Which occupied and virtual blocks of T1 and T2 matter: 7 electrons in 8 orbitals of HC≡C···H···AlH₂ with H1 1.17 Å from C2 and 1.95 Å from Al

The reacting complex HC≡C···H···AlH₂, with H1 1.17 Å from C2 and 1.95 Å from Al, in a straight line. It lies in the yz plane. Bond lengths in Å: C2–C3 1.19. We keep 7 electrons in 8 localized ROHF/def2-SVP orbitals of the doublet, and freeze the other 22. Filled in the mean field: 1 = σ(H1–C2), 2 = πx(C2–C3), 3 = πy(C2–C3). Half filled: 4 = sp(C2) − sp(Al). Empty: 5 = px(Al), 6 = πx*(C2–C3), 7 = πy*(C2–C3), 8 = σ*(C2–H1–Al).

H = Σ h_pq E_pq + ½ Σ (pq|rs)(E_pq E_rs − δ_qr E_ps), where E_pq = a_p†a_q + b_p†b_q, and a and b annihilate up and down electrons. Our bounds are for this finite model, defined by these rounded integrals, with h_pq = h_qp, (pq|rs) = (qp|rs) = (rs|pq) and all others zero. Repulsion integrals under 6 were replaced by their mean field. All energies are in millihartree.
h11 = −3082, h22 = −2635, h33 = −2633, h44 = −1754, h55 = −1168, h66 = −2358, h77 = −2359, h88 = −2018, h14 = −270, h18 = −131, h25 = 41, h26 = −256, h37 = −256, h48 = −453, h56 = −20
(11|11) = 655, (11|22) = 355, (11|33) = 355, (11|44) = 341, (11|55) = 202, (11|66) = 391, (11|77) = 391, (11|88) = 603, (22|22) = 476, (22|33) = 437, (22|44) = 206, (22|55) = 137, (22|66) = 483, (22|77) = 448, (22|88) = 324, (33|33) = 476, (33|44) = 206, (33|55) = 136, (33|66) = 448, (33|77) = 483, (33|88) = 324, (44|44) = 377, (44|55) = 284, (44|66) = 217, (44|77) = 217, (44|88) = 355, (55|55) = 312, (55|66) = 139, (55|77) = 139, (55|88) = 224, (66|66) = 518, (66|77) = 477, (66|88) = 355, (77|77) = 518, (77|88) = 355, (88|88) = 614
(12|12) = 18, (13|13) = 18, (14|14) = 49, (16|16) = 31, (17|17) = 31, (18|18) = 139, (23|23) = 19, (26|26) = 134, (27|27) = 14, (28|28) = 10, (36|36) = 14, (37|37) = 134, (38|38) = 10, (45|45) = 30, (46|46) = 7, (47|47) = 7, (48|48) = 52, (58|58) = 7, (67|67) = 20, (68|68) = 18, (78|78) = 18
(11|14) = 69, (11|18) = −33, (11|26) = 116, (11|37) = 116, (11|48) = 114, (22|14) = 61, (22|18) = 59, (22|25) = −15, (22|48) = 72, (33|14) = 61, (33|18) = 59, (33|25) = −13, (33|48) = 72, (44|14) = −30, (44|18) = −33, (44|26) = 46, (44|37) = 46, (55|14) = −29, (55|18) = −19, (55|26) = 21, (55|37) = 20, (55|48) = −34, (66|14) = 72, (66|18) = 69, (66|25) = −15, (66|48) = 82, (77|14) = 72, (77|18) = 69, (77|25) = −13, (77|48) = 82, (88|14) = 36, (88|18) = −74, (88|26) = 103, (88|37) = 103, (88|48) = 100
(12|16) = 22, (12|24) = 8, (12|28) = 11, (12|46) = 10, (12|68) = 15, (13|17) = 22, (13|34) = 8, (13|38) = 11, (13|47) = 10, (13|78) = 15, (14|18) = 51, (14|26) = 26, (14|37) = 26, (14|48) = 32, (15|45) = −6, (16|24) = 9, (16|28) = 15, (16|46) = 14, (16|68) = 21, (17|34) = 9, (17|38) = 15, (17|47) = 14, (17|78) = 21, (18|26) = 26, (18|37) = 26, (18|48) = 11, (23|67) = 18, (24|28) = 6, (24|68) = 8, (26|37) = 107, (26|48) = 30, (26|56) = −6, (27|36) = 14, (28|46) = 8, (28|68) = 13, (34|38) = 6, (34|78) = 8, (37|48) = 30, (38|47) = 8, (38|78) = 13, (45|58) = −14, (46|68) = 11, (47|78) = 11

We want the energy E of the lowest doublet to within 1.5, using only some blocks of the three-index conditions. A block takes each factor from one class of the mean field's orbitals: occupied (o), {1,2,3}; singly occupied (s), {4}; virtual (v), {5,6,7,8}. The variational 2-RDM (two-electron reduced density matrix) lower bound, or bootstrap, is a semidefinite program. Its unknowns are the one- and two-body moments (expectation values), and it minimizes ⟨H⟩ under conditions that the true state meets. The moments that it finds, the minimizer, need not be those of any state. They can be taken real, and averaged over spin rotations and the changes of orbitals' signs that leave H unchanged. For an open shell, averaging over rotations makes the program smaller but the bound weaker. We start with the sum rules ⟨N⟩ = 7, ⟨E_pq N⟩ = 7⟨E_pq⟩ and ⟨S²⟩ = ¾, and with ⟨O†O⟩ ≥ 0 for every O that removes two electrons (the P condition), adds two (Q) or moves one (G). At each step we try further conditions, shortlist them, and from that list keep the cheapest that meets the target, or else the cheapest that gains at least half as much as the best. A new block can be a matrix of its own, or share one with other blocks, which adds the entries between them. If it joins the last matrix that we kept, we count only the rise in cost.

For orbital 1, say, α1 = a1†a1, β1 = b1†b1, α1′ = 1 − α1, n1 = E11, m1 = 2 − n1, q1 = n1 − 1, S1 is its spin, and s1 and d1 project on single and double occupation. A configuration lists the number of electrons in each orbital. The upper bound comes from a truncated configuration-interaction (CI) trial state, here multireference CISD (up to two electrons moved from 22210000, 21110110 or 22010020), at −10998.19. Its main configurations, with their weights rounded down, are 22210000 93.0%, 21110110 2.1%, 22010020 1.6%, 20210200 1.5%, 02210002 0.51%, 12210001 0.16%. We build several such states with the help of full CI, which is affordable here, and pick one with a small error. Full CI also guides the search, by showing how much is left to gain. Numbers are computed in floating point unless they are called proved. Proved bounds are rounded outwards. Unproved energies and gains can be off by 1 in their last digit, as we round them so that they add up. Working uses the printed numbers, an expectation value given without working uses the unrounded moments, and a 0 may be a small number rounded.

Step 1. P, Q and G give −11010.04, which leaves a gap of 11.85. We show a few of the moments, rounded, in units of 10⁻⁴. We mostly pick ones that differ a lot from the trial state's, or that a test below depends on.
moment | meaning | trial state | minimizer
m1m2 | holes in σ(H1–C2) times holes in πx(C2–C3) | 25 | 190
m1n8 | holes in σ(H1–C2) times electrons in σ*(C2–H1–Al) | 282 | 488
S1·S4 | spin correlation of σ(H1–C2) and orbital 4 | −7 | −56
S4·S6 | spin correlation of orbital 4 and πx*(C2–C3) | 1 | 78
S4·S7 | spin correlation of orbital 4 and πy*(C2–C3) | 1 | 78
E81² | a pair from σ(H1–C2) to σ*(C2–H1–Al) | −1443 | −1905
E62E73 | electrons from πx(C2–C3) to πx*(C2–C3) and from πy(C2–C3) to πy*(C2–C3) | −2751 | −3116
Against the trial state, the minimizer changes the terms of H that move no electrons by +18.5. Among the others, it saves most on moving two electrons from πx(C2–C3) and πy(C2–C3) to πx*(C2–C3) and πy*(C2–C3) (−7.7), then a pair from σ(H1–C2) to σ*(C2–H1–Al) (−6.4), then an electron from σ(H1–C2) to σ*(C2–H1–Al) (−2.7).

To find the numbered tests, we scan thousands of simple three-index inequalities at the minimizer, and pick a few that it breaks, favouring short ones with a large estimated gain.

Erdahl's T1 condition is ⟨O†O + OO†⟩ ≥ 0 for any sum O of products of three annihilators. The three-body terms cancel.
(1) This tests the amplitude for moving two electrons from σ(H1–C2) and orbital 4 to πy(C2–C3) and πy*(C2–C3) with the T1 operators u = a1a4a8, v = a2a6a8 and w = a3a7a8, writing (u,v) for ⟨u†v + vu†⟩.
(u,u) = ⟨α1α4α8 + α1′α4′α8′⟩ = ⟨¼ m1 + ¼ n8 − ¼ m1q4 − ¼ m1n8 + ¼ q4n8 + ⅓ S1·S4 + ⅓ S1·S8 + ⅓ S4·S8⟩ = ¼(284) + ¼(248) − ¼(−32) − ¼(488) + ¼(−64) + ⅓(−56) + ⅓(−1) + ⅓(−54) = −34, which is already impossible
(v,v) = ⟨α2α6α8 + α2′α6′α8′⟩ = ⟨½ m2 − ¼ m2n6 − ¼ m2n8 + ¼ n6n8 + ⅓ S2·S6 + ⅓ S2·S8 + ⅓ S6·S8⟩ = ½(728) − ¼(1124) − ¼(152) + ¼(165) + ⅓(−156) + ⅓(11) + ⅓(−11) ≈ 34
(w,w) = ⟨α3α7α8 + α3′α7′α8′⟩ = ⟨½ m3 − ¼ m3n7 − ¼ m3n8 + ¼ n7n8 + ⅓ S3·S7 + ⅓ S3·S8 + ⅓ S7·S8⟩ = ½(731) − ¼(1133) − ¼(153) + ¼(168) + ⅓(−156) + ⅓(11) + ⅓(−11) = 34
(u,v) = ⟨a2†a6†a4a1⟩ = ⟨⅙ E21E64 − ⅙ E61E24⟩ = ⅙(−100) − ⅙(−2) ≈ −16.3
(u,w) = ⟨a3†a7†a4a1⟩ = ⟨⅙ E31E74 − ⅙ E71E34⟩ = ⅙(−102) − ⅙(−2) ≈ −16.7
(v,w) = ⟨a3†a7†a6a2⟩ = ⟨⅙ E32E76 − ⅙ E72E36⟩ = ⅙(−100) − ⅙(−31) = −11.5
For O = 2u + v + w, (O,O) = 4(−34) + 34 + 34 + 4(−16.3) + 4(−16.7) + 2(−11.5) = −223, which is impossible. The trial state gives 30.

T2 is like T1, but for products of a creator followed by two annihilators.
(2) This tests the amplitude for moving two electrons from πx(C2–C3) and orbital 4 to σ(H1–C2) and πx*(C2–C3) with the T2 operators u = E21a8, v = E64a8 and w = E68a8.
(u,u) = ⟨m1 − ½ m1m2 − ½ m1n8 + ½ m2n8 − 2 S1·S2⟩ = 284 − ½(190) − ½(488) + ½(152) − 2(−11) = 43
(v,v) = ⟨½ n6 + ½ n8 − ½ q4n6 + ½ q4n8 − ½ n6n8 − 2 S4·S6⟩ = ½(690) + ½(248) − ½(−109) + ½(−64) − ½(165) − 2(78) = 253
(w,w) = ⟨½ n6 + d8 − ½ n6n8⟩ = ½(690) + 117 − ½(165) = 379.5
(u,v) = ⟨E12E64⟩ = −156
(u,w) = ⟨½ E21E86⟩ = ½(−213) = −106.5
(v,w) = ⟨½ E84n8 + ½ E64E86⟩ = ½(5) + ½(−19) = −7
For O = 4u + 2v + w, (O,O) = 16(43) + 4(253) + 379.5 + 16(−156) + 8(−106.5) + 4(−7) = −1296.5, which is impossible. The trial state gives 1026.

A condition's cost is its number of Lagrange multipliers: one for an equation or inequality, and r(r + 1)/2 for each spin block with r rows, which makes 6304 for P, Q and G. Its least eigenvalue is that of its matrix at the current minimizer, in the moments' units, with a row for each distinct product of operators. Its gain is the rise in the bound when we add it and solve again.
condition | cost | least eigenvalue | gain
T1 on ooo | 37 | 9252 | 0.00
T1 on oos | 51 | 4736 | 0.00
T1 on oov | 744 | −48 | 1.01
T1 on oss | 6 | 105 | 0.00
T1 on osv | 378 | −52 | 0.33
T1 on ovv | 1347 | −0.56 | 0.00
T1 on ssv | 10 | −29 | 0.02
T1 on svv | 157 | 4524 | 0.00
T1 on vvv | 220 | 9321 | 0.00
T2 on o†oo | 423 | 2.0 | 0.00
T2 on o†os | 216 | −28 | 0.08
T2 on o†ov | 3294 | −18 | 0.17
T2 on o†ss | 6 | −17 | 0.01
T2 on o†sv | 378 | 4539 | 0.00
T2 on o†vv | 1347 | 9245 | 0.00
T2 on s†oo | 51 | 4588 | 0.00
T2 on s†os | 27 | 4904 | 0.00
T2 on s†ov | 378 | −40 | 0.17
T2 on s†ss | 1 | 5030 | 0.00
T2 on s†sv | 46 | 4835 | 0.00
T2 on s†vv | 157 | 4697 | 0.00
T2 on v†oo | 744 | 9244 | 0.00
T2 on v†os | 378 | 4699 | 0.00
T2 on v†ov | 5832 | −40 | 0.83
T2 on v†ss | 10 | 108 | 0.00
T2 on v†sv | 664 | −59 | 0.13
T2 on v†vv | 2380 | −4.2 | 0.00
We keep T1 on oov, and the gap falls to 10.84.

Step 2.
moment | meaning | trial state | minimizer
m1n8 | holes in σ(H1–C2) times electrons in σ*(C2–H1–Al) | 282 | 458
S4·S6 | spin correlation of orbital 4 and πx*(C2–C3) | 1 | 65
S4·S7 | spin correlation of orbital 4 and πy*(C2–C3) | 1 | 67
E13E74 | electrons from πy(C2–C3) to σ(H1–C2) and from orbital 4 to πy*(C2–C3) | −97 | −173
E62E73 | electrons from πx(C2–C3) to πx*(C2–C3) and from πy(C2–C3) to πy*(C2–C3) | −2751 | −3165

(3) This tests the amplitude for moving two electrons from πy(C2–C3) and orbital 4 to σ(H1–C2) and πy*(C2–C3) with the T2 operators u = E31a8, v = E74a8 and w = E78a8.
(u,u) = ⟨m1 − ½ m1m3 − ½ m1n8 + ½ m3n8 − 2 S1·S3⟩ = 274 − ½(170) − ½(458) + ½(110) − 2(−14) = 43
(v,v) = ⟨½ n7 + ½ n8 − ½ q4n7 + ½ q4n8 − ½ n7n8 − 2 S4·S7⟩ = ½(699) + ½(238) − ½(−81) + ½(−66) − ½(128) − 2(67) = 278
(w,w) = ⟨½ n7 + d8 − ½ n7n8⟩ = ½(699) + 103 − ½(128) = 388.5
(u,v) = ⟨E13E74⟩ = −173
(u,w) = ⟨½ E31E87⟩ = ½(−219) = −109.5
(v,w) = ⟨½ E84n8 + ½ E74E87⟩ = ½(4) + ½(−16) = −6
For O = 4u + 2v + w, (O,O) = 16(43) + 4(278) + 388.5 + 16(−173) + 8(−109.5) + 4(−6) = −1479.5, which is impossible. The trial state gives 1036.

(4) This tests a diagonal element of T1 on σ(H1–C2), orbital 4 and σ*(C2–H1–Al), with u = a1a4a8.
(u,u) = ⟨α1α4α8 + α1′α4′α8′⟩ = ⟨¼ m1 + ¼ n8 − ¼ m1q4 − ¼ m1n8 + ¼ q4n8 + ⅓ S1·S4 + ⅓ S1·S8 + ⅓ S4·S8⟩ = ¼(274) + ¼(238) − ¼(−27) − ¼(458) + ¼(−66) + ⅓(−51) + ⅓(3) + ⅓(−52) ≈ −29.6, which is impossible. The trial state gives 9.2.

From here on we list a block on its own only if its least eigenvalue is negative, and among the six lowest for single blocks. We try only a few shared matrices: up to five that add a block to the last matrix that we kept and, from step 3, up to two that pair new blocks of the other type, T1 or T2. Where there are more to choose from, we compare their least eigenvalues, and favour low ones. We solve with 31 conditions, and list 11.
condition | cost | least eigenvalue | gain
T1 on osv | 378 | −43 | 0.20
T2 on o†os | 216 | −25 | 0.07
T2 on o†ov | 3294 | −11 | 0.08
T2 on s†ov | 378 | −30 | 0.08
T2 on v†ov | 5832 | −21 | 0.15
T2 on v†sv | 664 | −23 | 0.03
T1 on oov and oss in one matrix | 114 | −15 | 0.05
T1 on oov and osv in one matrix | 1386 | −56 | 0.88
T1 on oov and ovv in one matrix | 3291 | −25 | 0.39
T1 on oov and svv in one matrix | 805 | −13 | 0.21
T1 on oov and vvv in one matrix | 988 | −28 | 0.19
We keep T1 on oov and osv in one matrix, and the gap falls to 9.96.

Step 3.
moment | meaning | trial state | minimizer
n5 | electrons in px(Al) | 1 | 85
m1m2 | holes in σ(H1–C2) times holes in πx(C2–C3) | 25 | 213
m1m3 | holes in σ(H1–C2) times holes in πy(C2–C3) | 32 | 197
E13E74 | electrons from πy(C2–C3) to σ(H1–C2) and from orbital 4 to πy*(C2–C3) | −97 | −196
E62E73 | electrons from πx(C2–C3) to πx*(C2–C3) and from πy(C2–C3) to πy*(C2–C3) | −2751 | −3122

(5) This tests the amplitude for moving two electrons from πy(C2–C3) and orbital 4 to σ(H1–C2) and πy*(C2–C3) with the T2 operators u = E31a8, v = E74a8 and w = E78a8.
(u,u) = ⟨m1 − ½ m1m3 − ½ m1n8 + ½ m3n8 − 2 S1·S3⟩ = 274 − ½(197) − ½(439) + ½(105) − 2(−15) = 38.5
(v,v) = ⟨½ n7 + ½ n8 − ½ q4n7 + ½ q4n8 − ½ n7n8 − 2 S4·S7⟩ = ½(700) + ½(228) − ½(−73) + ½(−92) − ½(125) − 2(15) = 362
(w,w) = ⟨½ n7 + d8 − ½ n7n8⟩ = ½(700) + 97 − ½(125) = 384.5
(u,v) = ⟨E13E74⟩ = −196
(u,w) = ⟨½ E31E87⟩ = ½(−217) = −108.5
(v,w) = ⟨½ E84n8 + ½ E74E87⟩ = ½(24) + ½(−35) = −5.5
For O = 2u + v + w, (O,O) = 4(38.5) + 362 + 384.5 + 4(−196) + 4(−108.5) + 2(−5.5) = −328.5, which is impossible. The trial state gives 350.

(6) This tests the amplitude for moving two electrons from πy(C2–C3) and orbital 4 to σ(H1–C2) and πy*(C2–C3) with the T2 operators u = a3†a1a8, v = a7†a4a8 and w = b7†b4a8.
(u,u) = ⟨α1α3′α8 + α1′α3α8′⟩ = ⟨½ m1 − ¼ m1m3 − ¼ m1n8 + ¼ m3n8 − ⅓ S1·S3 + ⅓ S1·S8 − ⅓ S3·S8⟩ = 8
(v,v) = ⟨α4α7′α8 + α4′α7α8′⟩ = ⟨¼ n7 + ¼ n8 − ¼ q4n7 + ¼ q4n8 − ¼ n7n8 − ⅓ S4·S7 + ⅓ S4·S8 − ⅓ S7·S8⟩ = 192
(w,w) = ⟨β4β7′α8 + β4′β7α8′⟩ = ⟨¼ n7 + ¼ n8 − ¼ q4n7 + ¼ q4n8 − ¼ n7n8 − ⅓ S4·S7 − ⅓ S4·S8 + ⅓ S7·S8⟩ = 190
(u,v) = ⟨a1†a7†a4a3⟩ = ⟨⅙ E13E74 − ⅙ E73E14⟩ = −54
(u,w) = ⟨a1†b7†b4a3⟩ = ⟨⅓ E13E74 + ⅙ E73E14⟩ = −45
(v,w) = ⟨a4†b7†b4a7⟩ = ⟨−⅔ S4·S7⟩ = −10
For O = 4u + v + w, (O,O) = 16(8) + 192 + 190 + 8(−54) + 8(−45) + 2(−10) = −302, which is impossible. The trial state gives 566.

We solve with 32 conditions, and list 10.
condition | cost | least eigenvalue | gain
T1 on ovv | 1347 | −15 | 0.13
T2 on o†ov | 3294 | −16 | 0.19
T2 on v†ov | 5832 | −30 | 0.14
T1 on oov, osv and oss in one matrix | 186 | −12 | 0.13
T1 on oov, osv and ovv in one matrix | 4659 | −37 | 1.77
T1 on oov, osv and ssv in one matrix | 250 | −20 | 0.07
T1 on oov, osv and svv in one matrix | 1261 | −19 | 0.36
T1 on oov, osv and vvv in one matrix | 1516 | −38 | 0.44
T2 on o†vv and v†ov in one matrix | 12651 | −38 | 0.30
T2 on v†ov and v†vv in one matrix | 15508 | −32 | 0.18
We keep T1 on oov, osv and ovv in one matrix, and the gap falls to 8.19.

Step 4.
moment | meaning | trial state | minimizer
n5 | electrons in px(Al) | 1 | 71
m1m2 | holes in σ(H1–C2) times holes in πx(C2–C3) | 25 | 168
m1n5 | holes in σ(H1–C2) times electrons in px(Al) | 1 | 136
E12E64 | electrons from πx(C2–C3) to σ(H1–C2) and from orbital 4 to πx*(C2–C3) | −95 | −196
E62E73 | electrons from πx(C2–C3) to πx*(C2–C3) and from πy(C2–C3) to πy*(C2–C3) | −2751 | −3069
Against the trial state, the minimizer changes the terms of H that move no electrons by +12.6. Among the others, it saves most on moving two electrons from πx(C2–C3) and πy(C2–C3) to πx*(C2–C3) and πy*(C2–C3) (−6.3), then a pair from σ(H1–C2) to σ*(C2–H1–Al) (−3.0).

(7) This tests the amplitude for moving two electrons from πx(C2–C3) and orbital 4 to σ(H1–C2) and πx*(C2–C3) with the T2 operators u = E21a8, v = E64a8 and w = E68a8.
(u,u) = ⟨m1 − ½ m1m2 − ½ m1n8 + ½ m2n8 − 2 S1·S2⟩ = 274 − ½(168) − ½(386) + ½(98) − 2(−19) = 84
(v,v) = ⟨½ n6 + ½ n8 − ½ q4n6 + ½ q4n8 − ½ n6n8 − 2 S4·S6⟩ = ½(684) + ½(202) − ½(−50) + ½(−64) − ½(106) − 2(4) = 375
(w,w) = ⟨½ n6 + d8 − ½ n6n8⟩ = ½(684) + 76 − ½(106) = 365
(u,v) = ⟨E12E64⟩ = −196
(u,w) = ⟨½ E21E86⟩ = ½(−232) = −116
(v,w) = ⟨½ E84n8 + ½ E64E86⟩ = ½(23) + ½(−3) = 10
For O = 3u + v + w, (O,O) = 9(84) + 375 + 365 + 6(−196) + 6(−116) + 2(10) = −356, which is impossible. The trial state gives 406.

We solve with 31 conditions, and list 11.
condition | cost | least eigenvalue | gain
T1 on ssv | 10 | −12 | 0.01
T2 on o†ov | 3294 | −0.25 | 0.00
T2 on o†ss | 6 | −2.9 | 0.00
T2 on v†ov | 5832 | −16 | 0.06
T1 on oov, osv, ovv and ooo in one matrix | 943 | −18 | 0.39
T1 on oov, osv, ovv and oos in one matrix | 1149 | −17 | 0.45
T1 on oov, osv, ovv and ssv in one matrix | 442 | −30 | 0.21
T1 on oov, osv, ovv and svv in one matrix | 2137 | −22 | 0.74
T1 on oov, osv, ovv and vvv in one matrix | 2548 | −31 | 0.54
T2 on o†ss and v†os in one matrix | 456 | −56 | 0.12
T2 on o†vv and v†ov in one matrix | 12651 | −31 | 0.15
We keep T1 on oov, osv, ovv and ooo in one matrix, and the gap falls to 7.80.

Step 5.
moment | meaning | trial state | minimizer
n5 | electrons in px(Al) | 1 | 74
m1n5 | holes in σ(H1–C2) times electrons in px(Al) | 1 | 142
n5n6 | electrons in px(Al) times electrons in πx*(C2–C3) | 0 | 112
n5n7 | electrons in px(Al) times electrons in πy*(C2–C3) | 0 | 99
E62E73 | electrons from πx(C2–C3) to πx*(C2–C3) and from πy(C2–C3) to πy*(C2–C3) | −2751 | −3069

(8) This tests the amplitude for moving two electrons from πx(C2–C3) and πy(C2–C3) to πx*(C2–C3) and πy*(C2–C3) with the T2 operators u = a5†a6a7 and v = a5†a2a3.
(u,u) = ⟨α5′α6α7 + α5α6′α7′⟩ = ⟨½ n5 − ¼ n5n6 − ¼ n5n7 + ¼ n6n7 − ⅓ S5·S6 − ⅓ S5·S7 + ⅓ S6·S7⟩ = ½(74) − ¼(112) − ¼(99) + ¼(280) − ⅓(3) − ⅓(11) + ⅓(−88) = 20.25
(v,v) = ⟨α2α3α5′ + α2′α3′α5⟩ = ⟨1 − ½ m2 − ½ m3 − ½ n5 + ¼ m2m3 + ¼ m2n5 + ¼ m3n5 + ⅓ S2·S3 − ⅓ S2·S5 − ⅓ S3·S5⟩ = 10000 − ½(688) − ½(691) − ½(74) + ¼(281) + ¼(118) + ¼(93) + ⅓(−89) − ⅓(4) − ⅓(12) = 9361.5
(u,v) = ⟨a6†a7†a3a2⟩ = ⟨⅙ E62E73 − ⅙ E72E63⟩ = ⅙(−3069) − ⅙(626) ≈ −616
For O = 15u + v, (O,O) = 225(20.25) + 9361.5 + 30(−616) ≈ −4562, which is impossible. The trial state gives 3211.

We solve with 30 conditions, and list 11.
condition | cost | least eigenvalue | gain
T1 on ssv | 10 | −12 | 0.01
T2 on o†ss | 6 | −4.6 | 0.00
T2 on v†ov | 5832 | −11 | 0.07
T2 on v†sv | 664 | −1.5 | 0.00
T1 on oov, osv, ovv, ooo and oos in one matrix | 1224 | −22 | 0.53
T1 on oov, osv, ovv, ooo and oss in one matrix | 354 | −11 | 0.12
T1 on oov, osv, ovv, ooo and ssv in one matrix | 474 | −28 | 0.25
T1 on oov, osv, ovv, ooo and svv in one matrix | 2271 | −20 | 0.73
T1 on oov, osv, ovv, ooo and vvv in one matrix | 2712 | −28 | 0.40
T2 on o†ss and v†os in one matrix | 456 | −59 | 0.13
T2 on o†vv and v†ov in one matrix | 12651 | −28 | 0.15
We keep T1 on oov, osv, ovv, ooo and oos in one matrix, and the gap falls to 7.27.

Step 6.
moment | meaning | trial state | minimizer
n5 | electrons in px(Al) | 1 | 77
m1n5 | holes in σ(H1–C2) times electrons in px(Al) | 1 | 147
m1q4 | holes in σ(H1–C2) times excess electrons in orbital 4 | 39 | −43
E61E42 | electrons from σ(H1–C2) to πx*(C2–C3) and from πx(C2–C3) to orbital 4 | −117 | −505
E62E73 | electrons from πx(C2–C3) to πx*(C2–C3) and from πy(C2–C3) to πy*(C2–C3) | −2751 | −3047

(9) This tests the amplitude for moving two electrons from σ(H1–C2) and πx(C2–C3) to orbital 4 and πx*(C2–C3) with the T2 operators u = E14a4, v = E64a2 and w = E84a1.
(u,u) = ⟨½ − ½ q4 − ½ s4 + ½ m1q4⟩ = −4, which is already impossible
(v,v) = ⟨1 − ½ m2 + q4 − ½ n6 − ½ m2q4 + ½ m2n6 − ½ q4n6 − 2 S4·S6⟩ = 9874
(w,w) = ⟨1 − ½ m1 + q4 − ½ n8 − ½ m1q4 + ½ m1n8 − ½ q4n8 − 2 S4·S8⟩ = 10092
(u,v) = ⟨−½ E41E62 − ½ E61E42⟩ = 414
(u,w) = ⟨−E41E81⟩ = 409
(v,w) = ⟨−½ E21E86⟩ = 114
For O = 20u − v − w, (O,O) = 400(−4) + 9874 + 10092 − 40(414) − 40(409) + 2(114) = −14326, which is impossible. The trial state gives 12106.

We solve with 28 conditions, and list 11.
condition | cost | least eigenvalue | gain
T1 on ssv | 10 | −12 | 0.01
T2 on o†ss | 6 | −3.6 | 0.01
T2 on v†ov | 5832 | −8.2 | 0.08
T2 on v†sv | 664 | −1.6 | 0.01
T2 on v†vv | 2380 | −6.0 | 0.01
T1 on oov, osv, ovv, ooo, oos and oss in one matrix | 381 | −12 | 0.16
T1 on oov, osv, ovv, ooo, oos and ssv in one matrix | 510 | −37 | 0.32
T1 on oov, osv, ovv, ooo, oos and svv in one matrix | 2433 | −16 | 0.58
T1 on oov, osv, ovv, ooo, oos and vvv in one matrix | 2904 | −20 | 0.24
T2 on o†ss and v†os in one matrix | 456 | −53 | 0.10
T2 on v†oo and v†vv in one matrix | 5716 | −25 | 0.03
We keep T1 on oov, osv, ovv, ooo, oos and ssv in one matrix, and the gap falls to 6.95.

Step 7.
moment | meaning | trial state | minimizer
n5 | electrons in px(Al) | 1 | 111
m1n5 | holes in σ(H1–C2) times electrons in px(Al) | 1 | 131
S3·S4 | spin correlation of πy(C2–C3) and orbital 4 | 0 | −28
E81² | a pair from σ(H1–C2) to σ*(C2–H1–Al) | −1443 | −1596
E62E73 | electrons from πx(C2–C3) to πx*(C2–C3) and from πy(C2–C3) to πy*(C2–C3) | −2751 | −3037
Against the trial state, the minimizer changes the terms of H that move no electrons by +11.7. Among the others, it saves most on moving two electrons from πx(C2–C3) and πy(C2–C3) to πx*(C2–C3) and πy*(C2–C3) (−5.8), then a pair from σ(H1–C2) to σ*(C2–H1–Al) (−2.1).

We solve with 26 conditions, and list 6.
condition | cost | least eigenvalue | gain
T2 on v†ov | 5832 | −6.1 | 0.03
T1 on oov, osv, ovv, ooo, oos, ssv and oss in one matrix | 393 | −11 | 0.10
T1 on oov, osv, ovv, ooo, oos, ssv and svv in one matrix | 2497 | −15 | 0.56
T1 on oov, osv, ovv, ooo, oos, ssv and vvv in one matrix | 2984 | −10 | 0.21
T2 on o†vv and v†ov in one matrix | 12651 | −8.1 | 0.06
T2 on o†ov and v†vv in one matrix | 11146 | −7.3 | 0.01
We keep T1 on oov, osv, ovv, ooo, oos, ssv and svv in one matrix, and the gap falls to 6.39.

We stop here, at our limit of seven steps.

T2′ extends T2 by letting each of its two squares add its own single annihilators, on any of the same orbitals, to O.
These seven additions cost 11963, and fall short of the target. For comparison, P, Q and G would leave 5.85 with all of T1 at a cost of 15792, or 1.42 with all of T2′ at a cost of 164856.

For the member of the multiplet with Sz = S, which S₊ annihilates, instead of the average over rotations, P, Q and G alone would cost 18200 and leave an energy gap of 8.74.

For the conditions that we kept, the Lagrange multipliers write H as a constant plus terms with nonnegative expectation values (a sum-of-squares certificate, too long to print). Rounding them and the trial state, checking in exact arithmetic and rounding the result outwards proves −11004.59 ≤ E ≤ −10998.19.
Evaluating the certificate in the trial state shows where the remaining gap is, rounded so as to add up: 1.13 in P, 0.39 in Q, 2.64 in G and 2.23 in T1 on oov, osv, ovv, ooo, oos, ssv and svv in one matrix. Full CI gives −10998.74, so 0.55 of the gap is the trial state's own error.